At which order in the interaction does each density-matrix bound fail? Carbon disulfide (CS₂), (12e, 10o)

The model geometry is linear, with these bond lengths in Å: each C–S 1.56. H is the Coulomb Hamiltonian of 12 electrons in the 10 active orbitals of a ¹Ag CASSCF/cc-pVDZ solution, with 13 inner orbitals (5 ag, 1 b₂g, 1 b₃g, 4 b₁u, 1 b₂u, 1 b₃u) kept full. The orbitals listed are the canonical Hartree–Fock orbitals of this H. This finite model is defined by its integrals in double precision, and its lower bounds say nothing about the continuum.

Orbitals (D2h labels; main atomic weights):
1 (ag): σ(C–S); S 3p 49%, C 2s 47%
2 (b₁u): σ(C–S); S 3p 51%, C 2p 47%
3 (b₂u), 4 (b₃u): π(C–S); S 3p 57%, C 2p 42%
5 (b₂g), 6 (b₃g): nonbonding π; S 3p 100%
7 (b₂u), 8 (b₃u): π*(C–S); C 2p 56%, S 3p 43%
9 (ag): σ*(C–S); S 3p 48%, C 2s 42%
10 (b₁u): σ*(C–S); S 3p 42%, C 2p 36%

The determinant Φ with occupations |2222220000⟩ lies at −832.9236 hartree. E is H's lowest singlet eigenvalue, in millihartree (mEh) from there, and −E will be called the correlation energy. Now let F be Φ's Fock operator and H(λ) = F + λ(H − F), with integrals again in double precision. E(λ) is its lowest singlet eigenvalue minus ⟨Φ|H(λ)|Φ⟩. How do the lower bounds on E(λ)/λ² depend on λ?

Energy bounds are rounded outwards (lower ones down, upper ones up). The gaps and percentages that follow come from the printed numbers.

⟨H⟩ is linear in the one- and two-electron density matrices (the moments), so its minimum under conditions that every state obeys is a lower bound, here certified in interval arithmetic. The minimizing moments are called the optimum. With annihilators a, occupations n = a†a and their total N, ⟨B†B⟩ ≥ 0 for any linear combination B of monomials aa (D), a†a† (Q) or a†a (G). For aaa (T1) or a†aa (T2), the three-electron terms cancel in ⟨B†B + BB†⟩ ≥ 0. The moments are spin-invariant, and obey the sum rules ⟨X(N − 12)⟩ = ⟨XS_z⟩ = 0 for X = 1 or a†a.

The orbital energies are −844, −674, −523, −523, −369, −369, 112, 112, 394, 627 mEh. As λ → 0, E/λ² tends to the MP2 energy. In it, moving electrons i,j → a,b gives −c(x² + y² − xy)/Δ, with the repulsion integrals x = (i,a|j,b) and y = (i,b|j,a), the rise Δ in orbital energies, and c = 1, 2 or 4 orderings of the indices. The largest terms are:
3,4 → 7,8: (3,7|4,8) = −73 and (3,8|4,7) = −10, so −4×(73² + 10² − 73×10)/1270 = −14.8
5,6 → 7,8: (5,7|6,8) = −6 and (5,8|6,7) = −58, so −4×(6² + 58² − 6×58)/962 = −12.7
2,3 → 7,10: (2,7|3,10) = −6 and (2,10|3,7) = −76, so −4×(6² + 76² − 6×76)/1936 = −11.1
2,4 → 8,10: (2,8|4,10) = 6 and (2,10|4,8) = 76, so −4×(6² + 76² − 6×76)/1936 = −11.1
1,3 → 7,9: (1,7|3,9) = −19 and (1,9|3,7) = −74, so −4×(19² + 74² − 19×74)/1873 = −9.5
1,4 → 8,9: (1,8|4,9) = 19 and (1,9|4,8) = 74, so −4×(19² + 74² − 19×74)/1873 = −9.5
1,2 → 9,10: (1,9|2,10) = 81 and (1,10|2,9) = 32, so −4×(81² + 32² − 81×32)/2539 = −7.9
From unrounded integrals, all terms add up to −127.27 (uncertified).

Bounds on E/λ², from above by the numerically exact full-CI state Ψ, with each gap as a share of that correlation energy. Pauli caps each spin orbital at one electron, and – was not solved.
λ | weight of Φ | upper | D+Pauli | DQ | DG | DQG | DQG+T1 | DQG+T1+T2
1/32 | 0.99992 | −127.20 | −185900 (146048%) | −746 (486%) | −153.4 (21%) | −137.77 (8.3%) | −131.78 (3.6%) | –
1/16 | 0.99967 | −127.15 | −94034 (73855%) | −746 (487%) | −153.7 (21%) | −137.86 (8.4%) | −131.81 (3.7%) | –
1/8 | 0.9987 | −127.1321 | −47984 (37643%) | −747 (488%) | −154.4 (21%) | −138.17 (8.7%) | −131.97 (3.8%) | −127.1379 (0.0046%)
1/4 | 0.9946 | −127.3653 | −24770 (19348%) | −753 (491%) | −156.3 (23%) | −139.20 (9.3%) | −132.69 (4.2%) | −127.3957 (0.024%)
1/2 | 0.9777 | −128.9086 | −12921 (9923%) | −780 (505%) | −161.6 (25%) | −142.85 (11%) | −135.73 (5.3%) | −129.0800 (0.13%)
1 | 0.893 | −136.820 | −6775 (4852%) | −934 (583%) | −179.9 (31%) | −157.8 (15%) | −149.26 (9.1%) | −137.950 (0.83%)
2 | 0.089 | −209.60 | −3785 (1706%) | −1240 (492%) | −286.5 (37%) | −244.4 (17%) | −235.8 (13%) | −218.59 (4.3%)
−1/2 | 0.9756 | −132.733 | −20483 (15332%) | −851 (541%) | −161.1 (21%) | −146.32 (10%) | −139.44 (5.1%) | −132.942 (0.16%)
−1 | 0.837 | −155.24 | −11045 (7015%) | −1775 (1043%) | −210.2 (35%) | −192.8 (24%) | −174.92 (13%) | −158.04 (1.8%)
seconds at λ = 1 | – | – | 0.09 | 0.1 | 0.2 | 0.2 | 0.7 | 5.0

If a gap in E goes as λᵖ, then doubling λ multiplies the gap in E/λ² by 2ᵖ⁻².
conditions | λ | p
D+Pauli | 1/32 to 1/16 | 2 + log₂(93906.85/185772.8) = 1.0
DQ | 1/32 to 1/16 | 2 + log₂(618.85/618.8) = 2.0
DG | 1/32 to 1/16 | 2 + log₂(26.55/26.2) = 2.0
DQG | 1/32 to 1/16 | 2 + log₂(10.71/10.57) = 2.0
DQG+T1 | 1/32 to 1/16 | 2 + log₂(4.66/4.58) = 2.0
DQG+T1+T2 | 1/8 to 1/4 | 2 + log₂(0.0304/0.0058) = 4.4
To judge by these couplings: D+Pauli fails already at first order; DQ, DG, DQG and DQG+T1 get the second-order (MP2) term wrong; DQG+T1+T2 has an error that falls much faster than λ².

An eigenvalue is the least value of a condition's mean square over B with coefficients of norm 1. These are uncertified, like the moments below (– if above −10⁻⁵).
λ | 1/8 | 1/4 | 1/2 | 1 | 2 | −1/2 | −1
G at the DQ optimum | −0.051 | −0.19 | −0.61 | −1.7 | −2.4 | −0.54 | −2.5
T1 at the DQG optimum | −0.00008 | −0.00037 | −0.0016 | −0.0078 | −0.064 | −0.0012 | −0.012
T2 at the DQG optimum | −0.00011 | −0.00049 | −0.0023 | −0.013 | −0.14 | −0.0024 | −0.027

At λ = 1/4, the DQ optimum violates G, for example on orbitals 9, 10 [σ*(C–S)]. Take B₁ = a†₁₀↑a₉↓ and B₂ = a†₉↑a₁₀↓.
rounded mean of | Ψ | DQ
B₁†B₁ = n₉↓(1−n₁₀↑) = n₉↓ − n₉↓n₁₀↑ | 0.001 | 0.001
B₂†B₂ = (1−n₉↑)n₁₀↓ = n₁₀↓ − n₉↑n₁₀↓ | 0.001 | −0.001
B₁†B₂ = a†₉↓a₁₀↑a†₉↑a₁₀↓ = −a†₉↑a†₉↓a₁₀↓a₁₀↑ | 0.000 | −0.005
The last column's −0.001 for B₂ is already impossible, and the cross term makes it worse. For B = B₁ + B₂, ⟨B†B⟩ = 0.001 − 0.001 − 2×0.005 = −0.010, against 0.002 in Ψ.

At λ = 1/4, the DQG optimum violates T1, for example on orbitals 1, 2 [σ(C–S)] and 10 [σ*(C–S)]. For B = a₁₀↑a₂↑a₁↓ (braces are anticommutators), {B†, B} = n₁↓n₂↑n₁₀↑ + (1−n₁↓)(1−n₂↑)(1−n₁₀↑) = 1 − n₁↓ − n₂↑ − n₁₀↑ + n₁↓n₂↑ + n₁↓n₁₀↑ + n₂↑n₁₀↑ has the mean 0.00009 in Ψ, but −0.00014 in that optimum.

At λ = 1/4, the DQG optimum violates T2, for example on orbitals 1, 2 [σ(C–S)] and 9, 10 [σ*(C–S)]. Take B₁ = a†₉↓a₁₀↓a₁↑ and B₂ = a†₁↓a₂↓a₁↑.
rounded mean of | Ψ | DQG
{B₁†, B₁} = n₁↑(1−n₉↓)n₁₀↓ + (1−n₁↑)n₉↓(1−n₁₀↓) = n₉↓ − n₁↑n₉↓ + n₁↑n₁₀↓ − n₉↓n₁₀↓ | 0.00062 | 0.00051
{B₂†, B₂} = n₁↑(1−n₁↓)n₂↓ + (1−n₁↑)n₁↓(1−n₂↓) | 0.00050 | 0.00011
{B₁†, B₂} = [n₁↑ + (1−n₁↑)]a†₁↓a†₁₀↓a₉↓a₂↓ = a†₁↓a†₁₀↓a₉↓a₂↓ | −0.00046 | −0.00045
In the last column the cross term's size exceeds the Cauchy–Schwarz limit √(0.00051×0.00011) = 0.00024. For B = B₁ + B₂, ⟨B†B + BB†⟩ = 0.00051 + 0.00011 − 2×0.00045 = −0.00028, against 0.00020 in Ψ.

At λ = 2, the DQ optimum violates G, for example on orbitals 3, 4 [π(C–S)] and 7, 8 [π*(C–S)]. Take B₁ = a†₇↑a₃↓ and B₂ = a†₈↑a₄↓.
rounded mean of | Ψ | DQ
B₁†B₁ = n₃↓(1−n₇↑) = n₃↓ − n₃↓n₇↑ | 0.445 | −0.014
B₂†B₂ = n₄↓(1−n₈↑) = n₄↓ − n₄↓n₈↑ | 0.445 | −0.014
B₁†B₂ = a†₃↓a₇↑a†₈↑a₄↓ = −a†₃↓a†₈↑a₇↑a₄↓ | −0.118 | −0.709
The last column's −0.014 for B₁ is already impossible, and the cross term makes it worse. For B = B₁ + B₂, ⟨B†B⟩ = −0.014 − 0.014 − 2×0.709 = −1.446, against 0.654 in Ψ.

At λ = −1, the DG optimum violates Q, for example on orbitals 3 [π(C–S)] and 7 [π*(C–S)]. Take B₁ = a†₇↑a†₇↓ and B₂ = a†₃↑a†₃↓.
rounded mean of | Ψ | DG
B₁†B₁ = (1−n₇↑)(1−n₇↓) = 1 − n₇↑ − n₇↓ + n₇↑n₇↓ | 0.886 | 0.852
B₂†B₂ = (1−n₃↑)(1−n₃↓) = 1 − n₃↑ − n₃↓ + n₃↑n₃↓ | 0.009 | 0.008
B₁†B₂ = a₇↓a₇↑a†₃↑a†₃↓ = a†₃↑a†₃↓a₇↓a₇↑ | 0.084 | 0.115
In the last column the cross term's size exceeds the Cauchy–Schwarz limit √(0.852×0.008) = 0.083. For B = B₁ − 6B₂, ⟨B†B⟩ = 0.852 + 36×0.008 − 12×0.115 = −0.240, against 0.202 in Ψ.

The DQ gap is 19 times the DG gap with repulsion (λ = 1), and 29 times it with attraction (λ = −1).